A lower bound on the ⁶S° energy of Mo³⁷⁺, starting from three moments of the distance between electrons

In Mo³⁷⁺, N = 5 electrons move around a fixed nucleus of charge Z = 42. In atomic units their nonrelativistic Hamiltonian is H = Σ h_i + Σ 1/r_ij, with h = −½∇² − Z/r and the second sum over the 10 pairs. We bound E, the lowest energy with total spin S = 5/2, orbital angular momentum L = 0 and odd parity, in the continuum and not just in a basis set. H conserves those and the z components of S and L, so we fix them all. States and levels of H always mean those of this sector. Working is shown rounded, but the final bounds have been verified in interval arithmetic from the exact integrals. Bounds on E are rounded outwards, and the windows between them come from the printed numbers. Some other working uses unrounded values, so its last digits may not match, and a number printed as zero may only be small.

Shells and pairs
The levels of h are −Z²/2n², which is −882 for the K shell (1s) and −220.5 for the L shell (2s and 2p). Call everything orthogonal to them external, or X. There h ≥ −Z²/18 = −98.0. All the spins are parallel, so the K shell holds at most one electron. The lowest occupation of the shells is KL⁴, with a one-electron energy of −Z² = −1764. Its only ⁶S° term comes from the configuration 1s 2s 2p³.

The mean of any function of r₁₂ in a pair state is a combination of the direct and exchange radial integrals F^k and G^k of its k-th Legendre component. For Z = 1 these are:
integral | r₁₂ | 1/r₁₂ | 1/r₁₂²
F⁰(1s,2s) | 1007/162 | 17/81 | 0.09007
G⁰(1s,2s) | −896/19683 | 16/729 | 512/10935
F⁰(1s,2p) | 2549/486 | 59/243 | 0.08833
G¹(1s,2p) | −896/2187 | 112/2187 | 256/3645
F⁰(2s,2p) | 2001/256 | 83/512 | 17/420
G¹(2s,2p) | −837/256 | 45/512 | 3/56
F⁰(2p,2p) | 1815/256 | 93/512 | 11/210
F²(2p,2p) | −165/256 | 45/512 | 2/21

They scale as 1/Z, Z and Z². Here are the pair states at Z = 42, with the mean number of pairs that the ⁶S° term has in each.
pair | number | integrals | ⟨r₁₂⟩ | ⟨1/r₁₂⟩ | ⟨1/r₁₂²⟩
1s2s ³S | 1 | F⁰ − G⁰ | 0.1491 | 7.893 | 76.28
1s2p ³P° | 3 | F⁰ − (1/3)G¹ | 0.1281 | 9.481 | 114.5
2s2p ³P° | 3 | F⁰ − (1/3)G¹ | 0.2121 | 5.578 | 39.90
2p² ³P | 3 | F⁰ − (1/5)F² | 0.1719 | 6.891 | 58.80

The upper bound
Summed over the pairs, the repulsion is 7.893 + 3·9.481 + 3·5.578 + 3·6.891 = 73.7, so the hydrogenic state has the energy −1690.3. With Z − q in place of Z in its orbitals, it has −(Z² − q²) + 1.756(Z − q). That is least at q = 0.878, and gives E ≤ −1691.0. Hydrogenic orbitals with the separate charges 41.9 for 1s, 41.1 for 2s and 40.3 for 2p, made orthogonal in order of n, give E ≤ −1691.5.

A first lower bound
Bazley's inequality says that 1/r₁₂ ≥ Π(Π r₁₂ Π)⁻¹Π for any projector Π on pair states. For each pair we may choose Π according to where the other electrons are, since that commutes with everything that acts on the pair. Take Π to project on the KL or LL pair states, whichever makes the number of K electrons 1, and Π = 0 if neither does. The resulting Hamiltonian conserves the occupation of the shells. With one K electron, each pair within the K and L shells keeps a repulsion of 1/⟨r₁₂⟩. All other pairs keep nothing.

In KL⁴ the repulsion kept is 6.708 + 3·7.805 + 3·4.716 + 3·5.818 = 61.7, which gives an energy of −1702.3. In KL³X, the K and L electrons must have spin 2. Of such terms, 1s 2s 2p² ⁵P keeps the least repulsion, 6.708 + 2·7.805 + 2·4.716 + 5.818 = 37.6. In the same way, each other occupation that occurs in the sector has a floor under its energy.
occupation | one-electron energy ≥ | lowest term | repulsion kept | floor
KL³X | −1641.5 | 1s 2s 2p² ⁵P | 37.6 | −1603.9
KL²X² | −1519.0 | 1s 2s 2p ⁴P° | 19.2 | −1499.8
L⁴X | −980.0 | – | 0 | −980.0
L³X² | −857.5 | – | 0 | −857.5
Of the remaining occupations that symmetry doesn't rule out, KLX³ has the lowest floor, −1389.8.
Every floor is higher, so E ≥ −1702.3.

Spending the spare energy
The other occupations have energy to spare, and we can trade it for more repulsion in the lowest one. Write V = 1/r₁₂, W = Π(Π r₁₂ Π)⁻¹Π and Q = 1 − Π. Bazley's inequality loses Δ = ΠVΠ − W. For any operator Y, expanding (1 − r₁₂Y)†V(1 − r₁₂Y) ≥ 0 gives V ≥ Y + Y† − Y†r₁₂Y. With Y = (1 − τ)W + τVΠ, that is V ≥ ΠVΠ − (1 − τ)²Δ + τ(QVΠ + ΠVQ). The last term takes the pair out of Π, and we remove it by completing a square with any κ > 0:
V ≥ ΠVΠ − (1 − τ)²Δ − τ²σ²/κ − κQ, where σ² = ΠV²Π − (ΠVΠ)².
The best τ is Δκ/(Δκ + σ²), which recovers τΔ. In return, a pair that is outside Π now attracts with strength κ. We use this only where the other electrons' shells are those of KL⁴ less a pair in Π, with its own κ and τ for KL and LL pairs, and keep Bazley's inequality elsewhere.

For example, 1s2p ³P° has Δ = 9.481 − 1/0.1281 = 1.68 and σ² = 114.5 − 9.481² = 24.6. For small κ a class of pairs recovers about κΔ²/σ². Q can be divided as well. Let a pair with both electrons external pay κ′ in place of κ. If σ′² is the share of σ² that comes from such states, then σ²/κ becomes (σ² − σ′²)/κ + σ′²/κ′. Finding σ′² takes further exact integrals, beyond the three moments. Summed over the pairs:
pairs | Δ | σ² | σ′² | Δ²/σ²
KL | 6.21 | 87.9 | 24.9 | 0.44
LL | 5.80 | 60.3 | 27.5 | 0.56

Each other occupation pays for every pair whose removal leaves the same shells as removing a pair from KL⁴. Its spare energy, the height of its floor above −1702.3, has to cover both that payment and the gain in the bound.
occupation | spare energy | payment
KL³X | 98.3 | κ_KL + 3κ_LL
KL²X² | 202.5 | κ′_LL
L⁴X | 722.3 | 4κ_KL
L³X² | 844.8 | κ′_KL

The occupation with the least to spare for each payment is KL³X. A unit of its spare energy buys at first 0.44 from KL pairs or 0.56/3 = 0.19 from LL pairs, if κ′ = κ. We optimize the prices in several forms, to two digits, and note which occupation has the least left over.
form | κ_KL | κ_LL | κ′_KL | κ′_LL | least left over | gain
all equal | 22 | 22 | 22 | 22 | KL³X | 7.7
only KL pairs | 92 | 0 | 92 | 0 | KL³X | 5.4
only LL pairs | 0 | 31 | 0 | 31 | KL³X | 4.3
κ′ = κ in each class | 42 | 16 | 42 | 16 | KL³X | 8.2
all free | 41 | 16 | 830 | 190 | KL³X | 9.2

The proof
KL pairs: σ²/κ is 63.0/41 + 24.9/830 = 1.57, so take τ = 0.80 ≈ 6.21/(6.21 + 1.57). The loss is 0.20²·6.21 + 0.80²·1.57 = 1.25.
LL pairs: σ²/κ is 32.8/16 + 27.5/190 = 2.19, so take τ = 0.73 ≈ 5.80/(5.80 + 2.19). The loss is 0.27²·5.80 + 0.73²·2.19 = 1.59.
So KL⁴ keeps a repulsion of 73.7 − 2.8 = 70.9, for an energy of −1693.1. After paying, the lowest other floors are −1603.9 − 41 − 3·16 = −1692.9 for KL³X, −1499.8 − 190 = −1689.8 for KL²X² and −857.5 − 830 = −1687.5 for L³X².

Result
−1693.2 ≤ E ≤ −1691.5. The window of 1.7 is 2.3% of the hydrogenic state's repulsion, where Bazley's inequality alone left 10.8.